Anisotropic two-mode Rabi model with a cross-Kerr term: second level of a sector

A doublet (σz = ±1, σ₊ = σ₋† = |↑⟩⟨↓|) couples to untruncated oscillators a and b. In units of a's quantum,
H = a†a + b†b + 0.5σz + 0.05a†a b†b + 0.25(abσ₊ + a†b†σ₋) + 0.6(a†b†σ₊ + abσ₋).
Enclose the second-lowest eigenvalue E among the states that H connects to |0,0,↑⟩ (no quanta in a, none in b).

Bounds are rounded outwards (lower ones down, upper ones up). Gaps and percentage errors come from the printed numbers.

abσ₋ annihilates |0,0,↑⟩, and a†b†σ₋ and a†b†σ₊ alternately generate |0,0,↑⟩, |1,1,↓⟩, |2,2,↑⟩, |3,3,↓⟩, |4,4,↑⟩, …. In this chain d(n) = ⟨n|H|n⟩ and β(n) = ⟨n−1|H|n⟩², counting sites from 0.
|2j,2j,↑⟩: d(2j) = 2j + 2j + 0.5 + 0.05(2j)² = 0.2j² + 4j + 0.5, β(2j) = 0.36(2j)².
|2j+1,2j+1,↓⟩: d(2j+1) = (2j+1) + (2j+1) − 0.5 + 0.05(2j+1)² = 0.2j² + 4.2j + 1.55, β(2j+1) = 0.0625(2j+1)².
Thus d = 0.5, 1.55, 4.7, 5.95, 9.3, 10.75, 14.3, 15.95, … and β = 0, 0.0625, 1.44, 0.5625, 5.76, 1.5625, 12.96, 3.0625, ….

For any weight q > 0, a link can lower the energy by at most qψ(n)² + (β/q)ψ(n−1)², by a completed square. So H ≥ diag R, with R(n) = d(n) − q(n) − β(n+1)/q(n+1) and q(0) = 0. For the tail, q(2j) = 1.6(2j) and q(2j+1) = 1.25(2j+1) give
R(2j) = 0.2j² + 4j + 0.5 − 1.6(2j) − 0.05(2j+1) = 0.2j² + 0.7j + 0.45,
R(2j+1) = 0.2j² + 4.2j + 1.55 − 1.25(2j+1) − 0.225(2j+2) = 0.2j² + 1.25j − 0.15.
Beyond site 4, R(n) ≥ R(5) = 3.15 ≥ x = 1.208, so there the pivots of H − x, eliminated inwards by p(n) = d(n) − x − β(n+1)/p(n+1), are at least q(n). From q(5) = 6.25, rounding down:
p(4): 8.092 − 1.5625/6.25 → 7.842
p(3): 4.742 − 5.76/7.842 → 4.007
p(2): 3.492 − 0.5625/4.007 → 3.351
p(1): 0.342 − 1.44/3.351 → −0.088
p(0): −0.708 + 0.0625/0.088 → 0.002
With one negative pivot, Sylvester's law of inertia allows at most one level below x, so E ≥ 1.208.

Cutting the chain after site 4 can only raise each level (Ritz). At x = 1.21, rounding up:
p(4): 8.09 → 8.09
p(3): 4.74 − 5.76/8.09 → 4.029
p(2): 3.49 − 0.5625/4.029 → 3.351
p(1): 0.34 − 1.44/3.351 → −0.089
p(0): −0.71 + 0.0625/0.089 → −0.007
Two are negative, so E < 1.21.

Likewise, with more digits and enough sites to converge, for levels 1 to 3:
level | uncoupled | lower | upper
1 | 0.5 | 0.4202 | 0.4203
2 | 1.55 | 1.2085 | 1.2086
3 | 4.7 | 4.2068 | 4.2069
Levels 1 and 2 stay at least 0.788 apart.

Levels 1 to 3 have the mean spacing D ≈ 1.89. Each row is a separate certificate, whose pivots keep more digits than the worked ones.
last site kept | lower (pivots) | upper (chain cut there) | gap/D | time
1 | 1.19 | 1.61 | 0.22 | 3 ms
2 | 1.207 | 1.223 | 0.0085 | 2 ms
3 | 1.2078 | 1.2108 | 0.0016 | 2 ms
4 | 1.208505 | 1.208587 | 4.3e-5 | 4 ms
6 | 1.20852790 | 1.20852810 | 1.1e-7 | 4 ms
7 | 1.208527963 | 1.208527980 | 9.0e-9 | 6 ms

The uncertified eigenvector's largest weights are 80% on |1,1,↓⟩, 10% on |2,2,↑⟩ and 10% on |0,0,↑⟩, with ⟨a†a⟩ ≈ 1.01, ⟨b†b⟩ ≈ 1.01 and ⟨σz⟩ ≈ −0.597. Second-order perturbation theory about site 1 gives 1.55 + 0.0625/1.05 − 1.44/3.15 ≈ 1.152, which is too low by 3.0% of D.